How low can the energy of SO₂ go?

32 nonrelativistic electrons move in the continuum among 3 fixed point nuclei: one of charge 16 and two of charge 8. All Coulomb terms are included. E is the infimum of the ground-state energy, in hartrees, over all positions of the nuclei at which balls around them don't overlap, of radius 1.4 bohr for S and 1 bohr for O. Bound it by hand.

Final and intermediate bounds are rounded outwards (lower ones down, upper ones up) unless marked ≈, with the constant K rounded down. Gaps come from the printed bounds.

1. The united atom. Drop every repulsion, and give a nucleus of charge Z the share Z/32 of the kinetic energy. The Hamiltonian becomes an average of bare atoms of charge 32, whose shells fill as 2, 8, 18, 4:
E ≥ −512·(2 + 8/4 + 18/9 + 4/16) = −3200.

2. The nearest nucleus. The potential is linear in each nuclear charge, so at worst each is 0 or 16. By Baxter's inequality the whole potential energy is at least −Σ 33/dᵢ, where dᵢ is electron i's distance from the nearest nucleus. The kinetic energy at density ρ is at least K∫ρ^(5/3) (Lieb–Thirring), with K = 2.23 (Frank, Hundertmark, Jex and Nam), and Kρ^(5/3) − Wρ ≥ −cW₊^(5/2) with c = 0.4(0.6/K)^(3/2). Here c ≤ 0.0559. For W = 33/d − 33/0.3, ∫W₊^(5/2) ≤ 3·(5π²/4)·33^(5/2)·√0.3 ≤ 126900, so
E ≥ −0.0559·126900 − 32·33/0.3 ≥ −10614.

3. Neutral balls. By Lieb and Oxford, Σ 1/rᵢⱼ averages at least the Hartree energy D less 1.68∫ρ^(4/3). Since 1.68ρ^(4/3) ≤ 0.2ρ^(5/3) + 0.84²ρ/0.2, that costs 0.84²·32/0.2 ≤ 112.9 and leaves K = 2.03, with c ≤ 0.0643. Replace D by its tangent at a set of spherical clouds, each of which screens one nucleus to W = Z(1 − r/R)²/r within a radius R that fits in its ball. By Newton's theorem the clouds' mutual energy cancels the nuclear repulsion. Each cloud's own energy is 2Z²/(3R), and ∫W^(5/2) = (2048π/693)Z^(5/2)√R.
S, with R = 0.68: 2·16²/(3·0.68) + 0.0643·(2048π/693)·16^(5/2)·√0.68 ≤ 755.1
O, with R = 0.85: 2·8²/(3·0.85) + 0.0643·(2048π/693)·8^(5/2)·√0.85 ≤ 149.9
So E ≥ −755.1 − 2·149.9 − 112.9 ≥ −1168.

4. Separate atoms as the trial state. For this bound, take the fillings 1s² 2p⁶ 2s² 3d⁶ and 1s² 2p⁶, which needn't be the atom's own. Average over determinants and drop exchange. By Newton's theorem each pair repels by at most ⟨1/r⟩ of its later member, so each subshell sees a point charge Z* and can be hydrogenic. Within a nodeless one there is a further factor 1 − C(4n, 2n)/16ⁿ, at most 5/8 for 1s, 0.73 for 2p and 0.78 for 3d. Some combination of hydrogenic 1s and 2s is orthogonal to the 1s already chosen, and serves as 2s with energy at most −Z*²/8.
S 1s²: Z* = 16 − 5/16 = 15.6875, energy −2·15.6875²/2 ≤ −246.0
S 2p⁶: Z* = 16 − 2 − 2.5·0.73 = 12.175, energy −6·12.175²/8 ≤ −111.1
S 2s²: Z* = 16 − 8 − 0.5 = 7.5, energy −2·7.5²/8 ≤ −14.0
S 3d⁶: Z* = 16 − 10 − 2.5·0.78 = 4.05, energy −6·4.05²/18 ≤ −5.4
O 1s²: Z* = 8 − 5/16 = 7.6875, energy −2·7.6875²/2 ≤ −59.09
O 2p⁶: Z* = 8 − 2 − 2.5·0.73 = 4.175, energy −6·4.175²/8 ≤ −13.07
Adding the atoms, E ≤ −376.5 − 2·72.16 ≤ −520.

Result: −1168 ≤ E ≤ −520. Relative to the trial state's total binding, 520, the gaps are 515% (united atom), 1941% (Baxter and Lieb–Thirring) and 125% (neutral balls). Step 1 isn't extensive: for 3 copies of SO₂ the united atom gives −4608·(2 + 8/4 + 18/9 + 32/16 + 36/25) ≈ −43500, below step 2's −31842.